Cutting planes from counting electrons and coupling spins: the valence electrons of VH⁺ with its V–H bond stretched to 2.65 Å

VH⁺, with its V–H bond stretched from 1.68 to 2.65 Å. It lies along z. We keep 5 electrons in 7 atom-centred combinations of ROHF/def2-TZVP orbitals of the doublet, and freeze the other 18. They are 1 = dyz(V), 2 = s(V), 3 = s(H), 4 = d(V), 5 = dxy(V), 6 = dxz(V), 7 = d′(V).

H = Σ h_pq E_pq + ½ Σ (pq|rs)(E_pq E_rs − δ_qr E_ps), where E_pq = a_p†a_q + b_p†b_q, and a and b annihilate up and down electrons. Our bounds are for this finite model, defined by these rounded integrals, with h_pq = h_qp, (pq|rs) = (qp|rs) = (rs|pq) and all others zero. Repulsion integrals under 2 were replaced by their mean field. All energies are in millihartree.
h11 = −2637, h22 = −1691, h33 = −1506, h44 = −2647, h55 = −2566, h66 = −2577, h77 = −2516, h23 = −77, h24 = 86, h27 = −224, h34 = −18, h37 = 45, h47 = −17
(11|11) = 732, (11|22) = 346, (11|33) = 207, (11|44) = 675, (11|55) = 651, (11|66) = 651, (11|77) = 655, (22|22) = 270, (22|33) = 216, (22|44) = 344, (22|55) = 337, (22|66) = 342, (22|77) = 336, (33|33) = 599, (33|44) = 203, (33|55) = 200, (33|66) = 209, (33|77) = 205, (44|44) = 752, (44|55) = 677, (44|66) = 674, (44|77) = 632, (55|55) = 680, (55|66) = 628, (55|77) = 611, (66|66) = 680, (66|77) = 610, (77|77) = 641
(12|12) = 9, (14|14) = 33, (15|15) = 27, (16|16) = 27, (17|17) = 14, (23|23) = 10, (24|24) = 10, (25|25) = 8, (26|26) = 12, (27|27) = 23, (37|37) = 2, (45|45) = 19, (46|46) = 20, (47|47) = 30, (56|56) = 26, (57|57) = 27, (67|67) = 23
(11|24) = −30, (11|27) = 79, (11|34) = 10, (11|37) = −22, (11|47) = 8, (22|23) = 7, (22|24) = −9, (22|27) = 24, (22|34) = 2, (22|37) = −4, (33|24) = −4, (33|27) = 14, (33|34) = −7, (33|37) = 5, (33|47) = −2, (44|24) = −31, (44|27) = 73, (44|34) = 11, (44|37) = −21, (44|47) = 6, (55|24) = −24, (55|27) = 65, (55|34) = 9, (55|37) = −19, (55|47) = 18, (66|23) = 2, (66|24) = −30, (66|27) = 75, (66|34) = 10, (66|37) = −20, (66|47) = −8, (77|24) = −28, (77|27) = 74, (77|34) = 9, (77|37) = −21, (77|47) = 8
(12|14) = −5, (12|17) = 2, (12|56) = 4, (14|56) = −14, (15|26) = 5, (15|46) = 8, (15|67) = 11, (16|45) = 7, (16|57) = −12, (24|27) = −6, (24|47) = 4, (26|46) = 3, (26|67) = 6, (27|37) = −4, (27|47) = −4, (45|57) = −7, (46|67) = 7

How far can a lower bound on the energy E of the lowest doublet be raised by linear inequalities that can be derived by hand, with no new matrix conditions? The variational 2-RDM (two-electron reduced density matrix) lower bound, or bootstrap, is a semidefinite program. Its unknowns are the one- and two-body moments (expectation values), and it minimizes ⟨H⟩ under conditions that the true state meets. The moments that it finds, the minimizer, need not be those of any state. They can be taken real, and averaged over spin rotations and the changes of orbitals' signs that leave H unchanged. For an open shell, averaging over rotations makes the program smaller but the bound weaker. We start with the sum rules ⟨N⟩ = 5, ⟨E_pq N⟩ = 5⟨E_pq⟩ and ⟨S²⟩ = ¾, and with ⟨O†O⟩ ≥ 0 for every O that removes two electrons (the P condition), adds two (Q) or moves one (G). At each step we try several further conditions, and keep the cheapest that gains at least two thirds as much as the best.

For orbital 1, say, n1 = E11, m1 = 2 − n1, q1 = n1 − 1, S1 is its spin, and z1, s1 and d1 project on zero, single and double occupation. A configuration lists the number of electrons in each orbital. The upper bound comes from a trial state, here the lowest doublet eigenvector, at −7299.415. Its main configurations, with their weights rounded down, are 2111000 64.0%, 2021000 13.0%, 2201000 4.6%, 0111020 4.5%, 0111200 3.5%, 0110201 2.3%. Numbers are computed in floating point unless they are called proved. Proved bounds are rounded outwards. Unproved energies and gains can be off by 1 in their last digit, as we round them so that they add up. Working uses the printed numbers, an expectation value given without working uses the unrounded moments, and a 0 may be a small number rounded.

Step 1. P, Q and G give −7364.987, which leaves a gap of 65.572. We show a few of the moments, rounded, in units of 10⁻³. We mostly pick ones that differ a lot from the trial state's, or that a test below depends on.
moment | meaning | trial state | minimizer
m1 | holes in dyz(V) | 350 | 1204
q2 | excess electrons in s(V) | −105 | −431
s2 | s(V) singly occupied | 779 | 530
s3 | s(H) singly occupied | 785 | 866
S1·S3 | spin correlation of dyz(V) and s(H) | −3 | −262
S3·S6 | spin correlation of s(H) and dxz(V) | −3 | −184
E74 | an electron from d(V) to d′(V) | 2 | 11
Against the trial state, the minimizer changes the terms of H that move no electrons by −74.07. Among the others, it saves most on moving an electron from d(V) to d′(V) (−8.51), then an electron from s(V) to d′(V) (−6.77), then two electrons from dyz(V) and dxz(V) to dxy(V) and d′(V) (−5.18).

To find the numbered tests, we scan thousands of simple inequalities at the minimizer, and pick a few that it breaks, favouring short ones with a large estimated gain.

(1) X = −q2 − q3, or 2 less the electrons in s(V) and s(H), takes integer values, so X² ≥ X.
⟨X⟩ = ⟨−q2 − q3⟩ = −(−431) − 45 = 386
⟨X²⟩ = ⟨2 − s2 − s3 + 2 q2q3⟩ = 2000 − 530 − 866 + 2(−180) = 244
⟨½X(X − 1)⟩ = ½(244) − ½(386) = −71, which is impossible. The trial state gives 2.2.

(2) Let T = S2 + S3, the spin of s(V) and s(H), and R = S − T. They must couple to spin ½, so T·S = ½(S² + T² − R²) is 0 if T² = 0, and otherwise has these ranges: T² = ¾, −¼ to ¾; T² = 2, −½ to 1. So T² + 3 T·S ≥ 0.
⟨T²⟩ = ⟨¾ s2 + ¾ s3 + 2 S2·S3⟩ = ¾(530) + ¾(866) + 2(−280) = 487
⟨T·R⟩ = ⟨S1·S2 + S2·S4 + S2·S5 + S2·S6 + S2·S7 + S1·S3 + S3·S4 + S3·S5 + S3·S6 + S3·S7⟩ = −14 + (−74) + (−50) + 29 + (−30) + (−262) + (−221) + (−136) + (−184) + (−107) = −1049
With T·S = T² + T·R, ⟨T² + 3 T·S⟩ = ⟨4 T² + 3 T·R⟩ = 4(487) + 3(−1049) = −1199, which is impossible. The trial state gives 70.

(3) While s(H) holds one electron, the other orbitals have spin 0 or 1, to make ½ in all. Then S3·S = ½(S² + S3² − (S − S3)²) is ¾ or −¼. So S3·S ≥ −¼ s3.
⟨S3·S⟩ = ⟨¾ s3 + S1·S3 + S2·S3 + S3·S4 + S3·S5 + S3·S6 + S3·S7⟩ = ¾(866) + (−262) + (−280) + (−221) + (−136) + (−184) + (−107) = −540.5
⟨¼ s3 + S3·S⟩ = ¼(866) + (−540.5) = −324, which is impossible. The trial state gives 121. Mixing in 324/445 ≈ 73% of the trial state would repair it, so alone it can close at most that much of the gap.

A triangle inequality says that the probabilities of an occupation pattern on three spin orbitals and of its opposite have a nonnegative sum.
A condition's cost is its number of Lagrange multipliers: one for an equation or inequality, and r(r + 1)/2 for each spin block with r rows, which makes 3724 for P, Q and G. Its gain is the rise in the bound when we add it and solve again.
condition | cost | gain
(1) alone | 1 | 3.462
(2) alone | 1 | 7.109
(3) alone | 1 | 4.812
(3) for every choice of orbitals | 7 | 5.686
(1) for every choice of orbitals | 21 | 4.160
(2) for every choice of orbitals | 21 | 7.756
all triangle inequalities | 728 | 3.897
We keep (2) alone, and the gap falls to 58.463.

Step 2.
moment | meaning | trial state | minimizer
m1 | holes in dyz(V) | 350 | 1179
n7 | electrons in d′(V) | 78 | 548
m1n7 | holes in dyz(V) times electrons in d′(V) | 152 | 1002
q4n5 | excess electrons in d(V) times electrons in dxy(V) | −64 | −493
E41² | a pair from dyz(V) to d(V) | 0 | −193

(4) An odd number of electrons in dxy(V) and dxz(V) leaves a net spin. With Y = 2 q4 + n5 + n6 − 1 and T = S5 + S6, Y + 2Tz is odd, so its square is at least 1, and averaging over rotations gives 3Y² + 4T² ≥ 3.
⟨Y²⟩ = ⟨5 − 4 q4 − n5 − n6 − 4 s4 + 2 d5 + 2 d6 + 4 q4n5 + 4 q4n6 + 2 n5n6⟩ = 5000 − 4(−243) − 610 − 614 − 4(540) + 2(117) + 2(102) + 4(−493) + 4(−448) + 2(440) = 142
⟨T²⟩ = ⟨¾ s5 + ¾ s6 + 2 S5·S6⟩ = ¾(376) + ¾(409) + 2(−77) ≈ 435
⟨3Y² + 4T² − 3⟩ = 3(142) + 4(435) − 3000 = −834, which is impossible. The trial state gives 53.

(5) X = m1 − n7, or 2 less the electrons in dyz(V) and d′(V), takes integer values, so X² ≥ X.
⟨X⟩ = ⟨m1 − n7⟩ = 1179 − 548 = 631
⟨X²⟩ = ⟨m1 + n7 + 2 z1 + 2 d7 − 2 m1n7⟩ = 1179 + 548 + 2(279) + 2(96) − 2(1002) = 473
⟨½X(X − 1)⟩ = ½(473) − ½(631) = −79, which is impossible. The trial state gives 105. So alone it can close at most 79/184 ≈ 43% of the gap.

(6) An orbital that is empty or doubly occupied acts as a spin ½ (Anderson's pseudospin), which adding a pair flips. W = ¼[(n1 − 1)(n4 − 1) − (E14² + E41²)] is a product of the pseudospins of dyz(V) and d(V). It is ¼ or −¾ if neither is singly occupied, and otherwise 0. So W ≤ ¼(1 − s1).
⟨¼(1 − s1) − W⟩ = ⟨¼ − ¼ m1 − ¼ q4 + ½ z1 + ¼ m1q4 + ½ E41²⟩ = 250 − ¼(1179) − ¼(−243) + ½(279) + ¼(−479) + ½(−193) ≈ −61, which is impossible. The trial state gives 233. So alone it can close at most 61/294 ≈ 21% of the gap.

condition | cost | gain
(4) alone | 1 | 0.162
(5) alone | 1 | 0.696
(6) alone | 1 | 0.172
(3) alone | 1 | 2.287
(4), (5) and (6) | 3 | 1.184
(3) for every choice of orbitals | 7 | 2.287
(5) for every choice of orbitals | 21 | 4.843
(6) for every choice of orbitals | 42 | 0.172
(4) for every choice of orbitals | 105 | 0.205
We keep (5) for every choice of orbitals, and the gap falls to 53.620.

Step 3.
moment | meaning | trial state | minimizer
m1 | holes in dyz(V) | 350 | 1203
q4n5 | excess electrons in d(V) times electrons in dxy(V) | −64 | −473
S1·S3 | spin correlation of dyz(V) and s(H) | −3 | −287
S3·S7 | spin correlation of s(H) and d′(V) | −7 | −126
E72 | an electron from s(V) to d′(V) | −1 | 78

(7) X = 2 q4 + n5 + n6 takes integer values, so X² ≥ X.
⟨X⟩ = ⟨2 q4 + n5 + n6⟩ = 2(−246) + 577 + 595 = 680
⟨X²⟩ = ⟨4 + n5 + n6 − 4 s4 + 2 d5 + 2 d6 + 4 q4n5 + 4 q4n6 + 2 n5n6⟩ = 4000 + 577 + 595 − 4(569) + 2(135) + 2(129) + 4(−473) + 4(−468) + 2(429) = 518
⟨½X(X − 1)⟩ = ½(518) − ½(680) = −81, which is impossible. The trial state gives 114. So alone it can close at most 81/195 ≈ 42% of the gap.

(8) Let T = S3 + S7, the spin of s(H) and d′(V), and R = S − T. They must couple to spin ½, so T·S = ½(S² + T² − R²) is 0 if T² = 0, and otherwise has these ranges: T² = ¾, −¼ to ¾; T² = 2, −½ to 1. So T² + 3 T·S ≥ 0.
⟨T²⟩ = ⟨¾ s3 + ¾ s7 + 2 S3·S7⟩ = ¾(884) + ¾(273) + 2(−126) ≈ 616
⟨T·R⟩ = ⟨S1·S3 + S2·S3 + S3·S4 + S3·S5 + S3·S6 + S1·S7 + S2·S7 + S4·S7 + S5·S7 + S6·S7⟩ = −287 + (−267) + (−289) + (−77) + (−93) + (−5) + (−102) + 45 + (−6) + (−56) = −1137
With T·S = T² + T·R, ⟨T² + 3 T·S⟩ = ⟨4 T² + 3 T·R⟩ = 4(616) + 3(−1137) = −947, which is impossible. The trial state gives 524. So alone it can close at most 947/1471 ≈ 64% of the gap.

condition | cost | gain
(7) alone | 1 | 0.377
(8) alone | 1 | 1.045
(3) alone | 1 | 2.024
(7) and (8) | 2 | 1.482
(3) for every choice of orbitals | 7 | 2.044
(8) for every choice of orbitals | 21 | 1.218
(7) for every choice of orbitals | 105 | 0.377
We keep (3) alone, and the gap falls to 51.596.

Step 4.
moment | meaning | trial state | minimizer
m1 | holes in dyz(V) | 350 | 1186
n7 | electrons in d′(V) | 78 | 533
m1n7 | holes in dyz(V) times electrons in d′(V) | 152 | 928
m1q4 | holes in dyz(V) times excess electrons in d(V) | −122 | −487
E72 | an electron from s(V) to d′(V) | −1 | 85
Against the trial state, the minimizer changes the terms of H that move no electrons by −34.85. Among the others, it saves most on moving an electron from s(V) to d′(V) (−14.16), then a pair from dxy(V) to dxz(V) (−6.90), then a pair from dxy(V) to d′(V) (−6.28).

(9) An odd number of electrons in dyz(V), s(V), s(H) and d′(V) leaves a net spin. With Y = m1 − q2 − q3 − n7 − 1 and T = S1 + S2 + S3 + S7, Y + 2Tz is odd, so 3Y² + 4T² ≥ 3.
⟨Y²⟩ = ⟨3 − m1 + 2 q2 + 2 q3 + 3 n7 + 2 z1 − s2 − s3 + 2 d7 − 2 m1q2 − 2 m1q3 − 2 m1n7 + 2 q2q3 + 2 q2n7 + 2 q3n7⟩ = 3000 − 1186 + 2(−329) + 2(48) + 3(533) + 2(271) − 518 − 868 + 2(124) − 2(−519) − 2(54) − 2(928) + 2(−167) + 2(−372) + 2(−5) = 241
⟨T²⟩ = ⟨¾ s1 + ¾ s2 + ¾ s3 + ¾ s7 + 2 S1·S2 + 2 S1·S3 + 2 S1·S7 + 2 S2·S3 + 2 S2·S7 + 2 S3·S7⟩ = ¾(644) + ¾(518) + ¾(868) + ¾(286) + 2(54) + 2(−178) + 2(−18) + 2(−326) + 2(−102) + 2(−120) = 357
⟨3Y² + 4T² − 3⟩ = 3(241) + 4(357) − 3000 = −849, which is impossible. The trial state gives 120.

(10) W = ¼[(n1 − 1)(n4 − 1) − (E14² + E41²)] is a product of the pseudospins of dyz(V) and d(V). It is ¼ or −¾ if neither is singly occupied, and otherwise 0. So W ≤ ¼(1 − s4).
⟨¼(1 − s4) − W⟩ = ⟨¼ − ¼ q4 − ¼ s4 + ¼ m1q4 + ½ E41²⟩ = 250 − ¼(−226) − ¼(566) + ¼(−487) + ½(−179) ≈ −46, which is impossible. The trial state gives 1.6.

condition | cost | gain
(9) alone | 1 | 0.127
(10) alone | 1 | 0.135
(9) and (10) | 2 | 0.248
(7) and (8) | 2 | 0.465
(8) for every choice of orbitals | 21 | 0.143
(10) for every choice of orbitals | 42 | 0.321
all triangle inequalities | 728 | 0.917
We keep all triangle inequalities, and the gap falls to 50.679.

One more scan finds no promising inequality that differs much from the earlier tests, so we stop.

Erdahl's T1 condition is ⟨O†O + OO†⟩ ≥ 0 for any sum O of products of three annihilators. The three-body terms cancel. T2 is like T1, but for products of a creator followed by two annihilators. T2′ extends T2 by letting each of its two squares add its own single annihilators, on any of the same orbitals, to O.
These four additions cost 751, and close 23% of the gap. Leaving out each addition in turn would lose 4.338, 2.859, 2.073 and 0.917. For comparison, P, Q and G would leave 52.079 with all of T1 at a cost of 6958, or 25.891 with all of T2′ at a cost of 74781. On top of all of T2′, our inequalities would still gain 6.072, so it doesn't imply them all.

For the member of the multiplet with Sz = S, which S₊ annihilates, instead of the average over rotations, P, Q and G alone would cost 10675 and leave an energy gap of 52.211.

For the conditions that we kept, the Lagrange multipliers write H as a constant plus terms with nonnegative expectation values (a sum-of-squares certificate, too long to print). Rounding them and the trial state, checking in exact arithmetic and rounding the result outwards proves −7350.094 ≤ E ≤ −7299.414.
Evaluating the certificate in the trial state shows where the remaining gap is, rounded so as to add up: 9.456 in P, 0.431 in Q, 36.878 in G, 0.466 in (2), 1.919 in (5) for every choice of orbitals, 1.393 in (3) and 0.136 in all triangle inequalities.